The best order of 7 unequal screened charges in a linear harmonic trap

7 classical particles move on the x axis: 3 of kind A (charge q = 2, trap energy x²), 3 of kind B (charge q = 3, trap energy 1.5x²) and 1 of kind C (charge q = 6, trap energy 3x²). A pair at distance r adds qq′ exp(−r)/r. Find the order in the ground state, and enclose its energy E₀.

Bounds, including the cost of other orders, are rounded outwards (lower ones down, upper ones up), and the closest rival's energy down and its slack up. Percentages come from the printed bounds.

Clusters first. Write each trap energy as kx²/2. The k total 21, so Lagrange's identity bounds the trap energy below by Σ_pairs kk′r²/42, and each pair can be minimized alone.
pair | number | energy | best r | minimum
AA | 3 | (2/21)r² + 4 exp(−r)/r | 2.03 | 0.6513
AB | 9 | (1/7)r² + 6 exp(−r)/r | 2.03 | 0.9769
AC | 3 | (2/7)r² + 12 exp(−r)/r | 2.03 | 1.9538
BB | 3 | (3/14)r² + 9 exp(−r)/r | 2.03 | 1.4653
BC | 3 | (3/7)r² + 18 exp(−r)/r | 2.03 | 2.9307
So E₀ ≥ 29.79. The sum of a triple's three such pair energies has the minimum (certified as below) AAA 2.523 (×1), ABA 3.254 (×9), ACA 5.320 (×3), ABB 4.331 (×9), ACB 6.956 (×9), BBB 5.677 (×1), BCB 8.901 (×3). Each pair lies in 5 triples, and dividing the total by 5 gives E₀ ≥ 36.34. The 35 clusters of 4, divided by 10, give 42.70. The 21 clusters of 5, divided by 10, give 47.83.

In a fixed order each pair energy is convex in x′ − x, so it lies above its tangent at trial positions, a constant force qq′ e⁻ʳ(1 + r)/r². The particles then decouple. With G the net force on one from the others, minimizing kx²/2 − Gx gives E ≥ E_trial − Σ (kx − G)²/(2k) for that whole order. Take AABCBBA at −2.9, −2.04, −1.21, −0.12, 0.96, 1.88, 2.85. For each later particle, a row gives the distance, the pair energy and the force on that particle.
A₁ | 0.86, 1.968, 4.257 | 1.69, 0.655, 1.043 | 2.78, 0.268, 0.364 | 3.86, 0.033, 0.041 | 4.78, 0.011, 0.013 | 5.75, 0.002, 0.003
A₂ | 0.83, 3.152, 6.95 | 1.92, 0.916, 1.394 | 3, 0.1, 0.133 | 3.92, 0.03, 0.038 | 4.89, 0.006, 0.007
B₃ | 1.09, 5.552, 10.646 | 2.17, 0.474, 0.692 | 3.09, 0.133, 0.175 | 4.06, 0.025, 0.032
C₄ | 1.08, 5.66, 10.901 | 2, 1.218, 1.827 | 2.97, 0.207, 0.277
B₅ | 0.92, 3.899, 8.136 | 1.89, 0.48, 0.733
B₆ | 0.97, 2.345, 4.762
particle | G | kx | slack
A₁ | −5.721 | −5.8 | 0.0016
A₂ | −4.265 | −4.08 | 0.0086
B₃ | −3.552 | −3.63 | 0.0010
C₄ | −0.601 | −0.72 | 0.0012
B₅ | 2.898 | 2.88 | 5.4×10⁻⁵
B₆ | 5.427 | 5.64 | 0.0076
A₇ | 5.814 | 5.7 | 0.0032
The rows' pair energies sum to 2.937 + 4.204 + 6.184 + 7.085 + 4.379 + 2.345, and the trap adds 29.617. The minimum for AABCBBA is therefore in [56.727, 56.751].

trial for AABCBBA | lower | upper | gap/E₀
equal spacing 1 from −3.1, matched to the equilibrium | 45 | 58 | 23%
equilibrium rounded to 0.1 | 55.81 | 56.80 | 1.7%
equilibrium rounded to 0.01 | 56.727 | 56.751 | 0.042%
equilibrium rounded to 0.001 | 56.74915 | 56.74934 | 0.00033%
Measured from the final upper bound, the cluster bounds leave 48%, 36%, 25% and 16%.

The closest rival, ABACBBA, taken at −2.87, −1.89, −1.08, −0.11, 0.96, 1.88, 2.86, has the unbalanced forces 0.082, −0.044, −0.155, −0.075, 0.286, −0.065, −0.039, so it can't go below its energy less its slack, 56.983 − 0.024 = 56.959. Certifying all 70 orders (up to reflection) at their equilibria, in interval arithmetic, took 0.2 s. The table has the lowest 14 and the highest two.
rank | order | spacings | E, at least
1 | AABCBBA | 0.85, 0.83, 1.09, 1.08, 0.92, 0.98 | 56.74932
2 | ABACBBA | 0.97, 0.81, 0.97, 1.08, 0.92, 0.98 | 56.982
3 | AABBCBA | 0.85, 0.82, 0.86, 1.06, 1.16, 0.99 | 57.022
4 | AACBBBA | 0.87, 1.07, 1.06, 0.85, 0.90, 0.97 | 57.200
5 | AABCBAB | 0.85, 0.83, 1.09, 1.07, 0.80, 0.90 | 57.302
6 | ABABCBA | 0.97, 0.79, 0.75, 1.06, 1.16, 0.99 | 57.317
7 | ABBACBA | 0.97, 0.90, 0.75, 0.94, 1.15, 0.99 | 57.372
8 | AAACBBB | 0.85, 0.73, 0.99, 1.06, 0.89, 1.02 | 57.453
9 | AABCABB | 0.85, 0.83, 1.09, 0.96, 0.78, 1.02 | 57.481
10 | AABBCAB | 0.85, 0.82, 0.86, 1.06, 1.03, 0.91 | 57.516
11 | ABACBAB | 0.97, 0.81, 0.97, 1.07, 0.80, 0.90 | 57.536
12 | ABBCAAB | 0.98, 0.91, 1.07, 0.97, 0.70, 0.89 | 57.560
13 | AAABCBB | 0.84, 0.71, 0.76, 1.06, 1.12, 1.03 | 57.564
14 | AABACBB | 0.85, 0.82, 0.76, 0.95, 1.12, 1.03 | 57.641
69 | BBBAAAC | 1.01, 0.86, 0.71, 0.61, 0.63, 0.99 | 61.74
70 | BBAAABC | 1.00, 0.75, 0.62, 0.61, 0.72, 1.12 | 61.86
The first equilibrium's energy is at most 56.74933. So 56.74932 ≤ E₀ ≤ 56.74933, and the ground state is AABCBBA. Any inequivalent order costs at least 0.23 more, about 0.41% of E₀.